Handy–Bessis bounds for the potential 1/r + r⁴ (three dimensions, ℓ = 2)

A particle in three dimensions has H = ½p² + V(r), with V = 1/r + r⁴ and ħ = m = 1. Its angular momentum is ℓ = 2. Bound the lowest level of this sector, E₀.

Bounds, including derived ones, are rounded outwards (lower ones down, upper ones up). Widths come from the printed numbers.

The reduced radial function u obeys −0.5u″ + Uu = Eu, with U = 3r⁻² + r⁻¹ + r⁴, and vanishes at the origin like r³. The lowest state has no node, so μₜ = ∫rᵗ Gu dr, with G = r³, are the moments of a positive measure. For a test function Gh, (H − E)Gh = GR with
  R = −0.5h″ − 3r⁻¹h′ + (r⁴ + r⁻¹ − E)h.
At E = E₀, ∫GRu dr = 0. Taking h = rᵗ gives
  μₜ₊₄ − Eμₜ + μₜ₋₁ − 0.5t(t + 5)μₜ₋₂ = 0
With μ₀ = 1, in terms of E, μ₁, μ₋₁, μ₂ and μ₃,
  μ₄ = E − μ₋₁
  μ₅ = −1 + Eμ₁ + 3μ₋₁
  μ₆ = 7 − μ₁ + Eμ₂
  μ₇ = 12μ₁ − μ₂ + Eμ₃

Their Hankel matrix must be positive, also when weighted by r⁻¹. For instance,
  μ₂μ₄ − μ₃² = Eμ₂ − μ₂μ₋₁ − μ₃² ≥ 0
  μ₃μ₅ − μ₄² = −E² − μ₃ + 2Eμ₋₁ + Eμ₁μ₃ + 3μ₃μ₋₁ − μ₋₁² ≥ 0
Where that fails, some h has R > 0, which the integral above forbids at E₀. At E = 6,
  h = r² − 4r + 4.2
  h′ = 2r − 4
  h″ = 2
  R = r⁶ − 4r⁵ + 4.2r⁴ − 6r² + 25r − 36.2 + 16.2r⁻¹
R is positive for r > 0, with minimum 0.20 at r ≈ 1.02. As h > 0 too, the local energy E + R/h exceeds E, and E₀ > 6 (Barta).
At E = 10,
  h = r⁴ − 6r³ + 11r² − 3.7r − 4.56
  h′ = 4r³ − 18r² + 22r − 3.7
  h″ = 12r² − 36r + 22
  R = r⁸ − 6r⁷ + 11r⁶ − 3.7r⁵ − 14.56r⁴ + 61r³ − 134r² + 120r − 35.1 + 6.54r⁻¹
R is positive for r > 0, with minimum 0.019 at r ≈ 1.62. Here h changes sign at r ≈ 1.90. Kept only where h < 0, so that hR < 0, the test function is a trial state of energy below E, so E₀ < 10.
The table has the best bounds found as more moments are used, each with an exactly checked h. Diagonalization guides the search for E. The interval's width is relative to the first excitation energy in this sector, E₁ − E₀ ≈ 6.21.

moments up to | matrix size | E₀ | width | seconds
r⁴ | 3 | ≥ 1.6 | — | 0.02
r⁶ | 4 | ≥ 6.6 | — | 0.02
r⁸ | 5 | [7.0, 9.5] | 0.40 | 0.03
r¹⁰ | 6 | [7.54, 7.95] | 0.066 | 0.04
r¹² | 7 | [7.745, 7.83] | 0.014 | 0.05
r¹⁴ | 8 | [7.759, 7.7740] | 0.0024 | 0.05
r¹⁶ | 9 | [7.7695, 7.7727] | 5.2×10⁻⁴ | 0.07
r²⁰ | 11 | [7.770141, 7.77026] | 1.9×10⁻⁵ | 0.1
r²⁴ | 13 | [7.7701589, 7.7701631] | 6.8×10⁻⁷ | 0.2
r²⁸ | 15 | [7.77015973, 7.77015987] | 2.3×10⁻⁸ | 0.2

With moments up to r¹⁰: without the matrix weighted by r⁻¹, only E₀ ≥ 3.7 is found. Any positive factor may multiply both the measure and the test function, which changes the recursion. With moments up to r¹⁰, and factors scaled to the diagonalized state's size:

factor | E₀ | width
exp(−r) | [7.71, 8.07] | 0.058
exp(−3r) | [7.60, 7.85] | 0.040
exp(−8r) | [7.53, 8.7] | 0.19
exp(−0.5r²) | [7.745, 7.83] | 0.014
exp(−r²) | [7.748, 7.778] | 0.0048
exp(−3r²) | [−5.2, 8.4] | 2.2

With the factor exp(−r²),
  R = −0.5h″ + (2r − 3r⁻¹)h′ + (r⁴ − 2r² + 7 + r⁻¹ − E)h
  μₜ₊₄ − 2μₜ₊₂ + [(2t + 7) − E]μₜ + μₜ₋₁ − 0.5t(t + 5)μₜ₋₂ = 0
At E = 7.73,
  h = r⁴ − 4.7r³ + 6.3r² − 3.13r + 3.7
  h′ = 4r³ − 14.1r² + 12.6r − 3.13
  h″ = 12r² − 28.2r + 12.6
  R = r⁸ − 4.7r⁷ + 4.3r⁶ + 6.27r⁵ − 1.63r⁴ − 17.509r³ − 9.499r² + 58.7249r − 49.931 + 13.09r⁻¹
R is positive for r > 0, with minimum 0.0047 at r ≈ 1.32. Also h > 0, so E₀ > 7.73.
At E = 7.78,
  h = r⁶ − 8r⁵ + 23.5r⁴ − 32.2r³ + 25.5r² − 12.85r − 5.26
  h′ = 6r⁵ − 40r⁴ + 94r³ − 96.6r² + 51r − 12.85
  h″ = 30r⁴ − 160r³ + 282r² − 193.2r + 51
  R = r¹⁰ − 8r⁹ + 21.5r⁸ − 16.2r⁷ − 10.28r⁶ − 21.21r⁵ + 72.41r⁴ + 81.116r³ − 362.57r² + 396.223r − 187.2472 + 33.29r⁻¹
R is positive for r > 0, with minimum 0.0086 at r ≈ 1.61. Here h changes sign at r ≈ 2.58, so E₀ < 7.78.

moments up to | E₀ with this factor | width | seconds
r⁴ | ≥ 6.9 | — | 0.02
r⁶ | [7.0, 7.95] | 0.15 | 0.03
r⁸ | [7.738, 7.95] | 0.034 | 0.03
r¹⁰ | [7.748, 7.778] | 0.0048 | 0.04
r¹² | [7.7684, 7.7724] | 6.4×10⁻⁴ | 0.06
r¹⁴ | [7.76990, 7.77051] | 9.8×10⁻⁵ | 0.06
r¹⁶ | [7.77009, 7.770186] | 1.5×10⁻⁵ | 0.07
r²⁰ | [7.7701583, 7.77015997] | 2.7×10⁻⁷ | 0.1

Together, these bounds put E₀ in [7.77015973, 7.77015987].

Let E* be the lowest level for ℓ = 3. With test functions r⁴ exp(−r²) h,
  R = −0.5h″ + (2r − 4r⁻¹)h′ + (r⁴ − 2r² + 9 + r⁻¹ − E)h
  μₜ₊₄ − 2μₜ₊₂ + [(2t + 9) − E]μₜ + μₜ₋₁ − 0.5t(t + 7)μₜ₋₂ = 0
  μ₄ = −9 + E − μ₋₁ + 2μ₂
  μ₅ = −1 − 11μ₁ + Eμ₁ + 4μ₋₁ + 2μ₃
  μ₆ = −9 + 2E − μ₁ − 2μ₋₁ − 9μ₂ + Eμ₂
At E = 10.2,
  h = r⁴ − 4.4r³ + 5.4r² − 2.7r + 3.97
  h′ = 4r³ − 13.2r² + 10.8r − 2.7
  h″ = 12r² − 26.4r + 10.8
  R = r⁸ − 4.4r⁷ + 3.4r⁶ + 6.1r⁵ − 0.03r⁴ − 14.72r³ − 19.22r² + 69.24r − 56.064 + 14.77r⁻¹
R is positive for r > 0, with minimum 0.010 at r ≈ 1.29. Also h > 0, so E* > 10.2.
At E = 10.5,
  h = r⁴ − 20r³ + 120r² − 150r − 42
  h′ = 4r³ − 60r² + 240r − 150
  h″ = 12r² − 120r + 240
  R = r⁸ − 20r⁷ + 118r⁶ − 110r⁵ − 275.5r⁴ + 211r³ + 342r² + 345r − 1167 + 558r⁻¹
R is positive for r > 0, with minimum 0.25 at r ≈ 1.58. Here h changes sign at r ≈ 2.05, so E* < 10.5.
Moments up to r²⁰ put E* in [10.2417327, 10.2417344], and E* − E₀ in [2.47157283, 2.47157467].